A local average in the Ising ferromagnet in a field on a two-dimensional net with coordination 4 and 5

The infinite net has sites A, B, C and D in each cell (x,y). The bonds are A–B, A–B(1,0), A–C, A–C(0,−1), B–C, B–D, B–D(0,−1), C–D, C–D(1,0) and their translates, where a bare letter means cell 0. Each site has a spin + or −, and δᵢⱼ is 1 for equal spins and 0 otherwise, while uᵢ is 1 for + and 0 for −. The Boltzmann weight has a factor (3/2)^δᵢⱼ for each bond and (5/3)^uᵢ for each site. Up to a shift of the energy's zero, that is H = −ΣJσᵢσⱼ − hΣσᵢ with βJ = 0.203 and βh = 0.255. Bound ⟨uᵢ⟩ on site D, averaged over the lattice's symmetries, in any periodic Gibbs state.

Bounds are rounded outwards (lower ones down, upper ones up), and the gaps between them come from the printed numbers.

Averaging over lattice symmetries keeps a state Gibbs. In a Gibbs state any finite set of free sites has Boltzmann probabilities given its boundary (the Dobrushin–Lanford–Ruelle equations), but the boundary's distribution is unknown. So any quantity's average lies between its least and greatest conditional mean, and terms that average to zero by symmetry may be added to it first. The tables give these conditional means, with one boundary state for each distinct row of means, and in each ⟨X⟩ is the wanted average.

Let site 0 = A be free, with the boundary 1 = B, 2 = B(1,0), 3 = C, 4 = C(0,−1). Take X = u₀.
boundary | odds +:− | X
++++ | 135:16 | 135/151
+++− | 15:4 | 15/19
++−− | 5:3 | 5/8
+−−− | 20:27 | 20/47
−−−− | 80:243 | 80/323
X is least at −−−−, so ⟨X⟩ ≥ 80/323. X is greatest at ++++, so ⟨X⟩ ≤ 135/151.

Let sites 0 = A and 1 = B be free, with the boundary 2 = B(1,0), 3 = C, 4 = C(0,−1), 5 = A(−1,0), 6 = D, 7 = D(0,−1). Take X = u₀, Y = u₁, V = (u₂ + u₃ + u₄)/3 and W = (u₅ + u₆ + u₇)/3. By symmetry ⟨Y⟩ = ⟨V⟩ and ⟨X⟩ = ⟨W⟩.
boundary | odds ++:+−:−+:−− | X | Y | V | W | X + (20/19)(Y − V) + (9/13)(X − W) | X + (2/5)(Y − V) + (1/7)(X − W)
++++++ | 6075:480:720:128 | 0.8855 | 0.9179 | 1 | 1 | 0.720 | 0.836
+++++− | 675:120:80:32 | 795/907 | 755/907 | 1 | 2/3 | 0.845 | 0.8395
++++−− | 675:270:80:72 | 0.8614 | 0.6882 | 1 | 1/3 | 0.899 | 0.812
+++−−− | 1350:1215:160:324 | 0.8413 | 0.4952 | 1 | 0 | 0.892 | 0.760
++−+++ | 2025:160:540:96 | 0.7745 | 0.9093 | 2/3 | 1 | 0.874 | 0.839
++−++− | 225:40:60:24 | 265/349 | 285/349 | 2/3 | 2/3 | 0.981 | 0.833
++−+−− | 75:30:20:18 | 105/143 | 95/143 | 2/3 | 1/3 | 1.009 | 0.791
++−−−− | 150:135:40:81 | 285/406 | 95/203 | 2/3 | 0 | 0.979 | 0.723
+−++++ | 225:40:60:24 | 265/349 | 285/349 | 2/3 | 1 | 0.751 | 0.785
+−+++− | 75:30:20:18 | 105/143 | 95/143 | 2/3 | 2/3 | 0.779 | 0.743
+−++−− | 150:135:40:81 | 285/406 | 95/203 | 2/3 | 1/3 | 0.748 | 0.675
+−+−−− | 600:1215:160:729 | 0.671 | 95/338 | 2/3 | 0 | 0.730 | 0.613
+−−+++ | 225:40:135:54 | 265/454 | 180/227 | 1/3 | 1 | 0.779 | 0.708
+−−++− | 50:20:30:27 | 70/127 | 80/127 | 1/3 | 2/3 | 0.783 | 0.653
+−−+−− | 200:180:120:243 | 380/743 | 320/743 | 1/3 | 1/3 | 0.737 | 0.576
+−−−−− | 800:1620:480:2187 | 0.475722 | 0.251622 | 1/3 | 0 | 0.71906 | 0.511
−+−+++ | 2025:160:1215:216 | 0.6043 | 405/452 | 1/3 | 1 | 0.923 | 0.773
−+−++− | 225:40:135:54 | 265/454 | 180/227 | 1/3 | 2/3 | 1.010 | 0.756
−+−+−− | 50:20:30:27 | 70/127 | 80/127 | 1/3 | 1/3 | 1.014 | 0.701
−+−−−− | 200:180:120:243 | 380/743 | 320/743 | 1/3 | 0 | 0.968 | 0.623
−−−+++ | 900:160:1215:486 | 0.384 | 0.766 | 0 | 1 | 0.764 | 0.602
−−−++− | 200:80:270:243 | 280/793 | 470/793 | 0 | 2/3 | 0.760 | 0.545
−−−+−− | 800:720:1080:2187 | 0.3175 | 0.3927 | 0 | 1/3 | 0.720 | 0.472
−−−−−− | 3200:6480:4320:19683 | 0.2874 | 0.2233 | 0 | 0 | 0.721 | 0.418
X + (20/19)(Y − V) + (9/13)(X − W) is least at +−−−−−, so ⟨X⟩ ≥ 0.7190. X + (2/5)(Y − V) + (1/7)(X − W) is greatest at +++++−, so ⟨X⟩ ≤ 0.8395.

Using every such identity gives a linear program for the boundary states' probabilities. Each row below adds one set of free sites, which replaces any that it contains. Gaps are relative to |⟨uᵢ⟩ − 1/2|, the distance from random states, which is 0.310 at the last row's midpoint.
region added | unknowns | ⟨uᵢ⟩ ≥ | ⟨uᵢ⟩ ≤ | gap | time
each single site | 30 | 0.732 | 0.833 | 33% | 0.01 s
A, B | 64 | 0.769 | 0.822 | 17% | 0.01 s
B, C | 88 | 0.774 | 0.821 | 15% | 0.02 s
A, B(1,0) | 216 | 0.789 | 0.818 | 9.4% | 0.08 s
A, B, D | 224 | 0.793 | 0.817 | 7.7% | 0.07 s
D(0,−1), A, B | 224 | 0.799 | 0.815 | 5.2% | 0.09 s
D(1,−1), A, A(1,0), B(1,0) | 352 | 0.799 | 0.814 | 4.8% | 0.2 s
D(1,−1), A, A(1,0), B(1,0), D(1,0) | 168 | 0.799 | 0.814 | 4.8% | 0.05 s
A, B, C, D, D(1,0), A(0,1) | 272 | 0.8051 | 0.8129 | 2.5% | 0.2 s
A, C, D, D(1,0), A(0,1), A(1,1), B(1,1) | 1,296 | 0.8070 | 0.8124 | 1.7% | 17 s

In row 8, the range is [0.317, 0.883] from one region and its own symmetries alone, [0.754, 0.823] with identities between single sites and [0.799, 0.815] with those between pairs. With the weight (3/2)^(δᵢⱼ) changed to w^(δᵢⱼ), row 8 gives [0.664, 0.665] at w = 8/7, [0.701, 0.704] at w = 5/4, [0.924, 0.949] at w = 2 and [0.177, 0.992] at w = 3.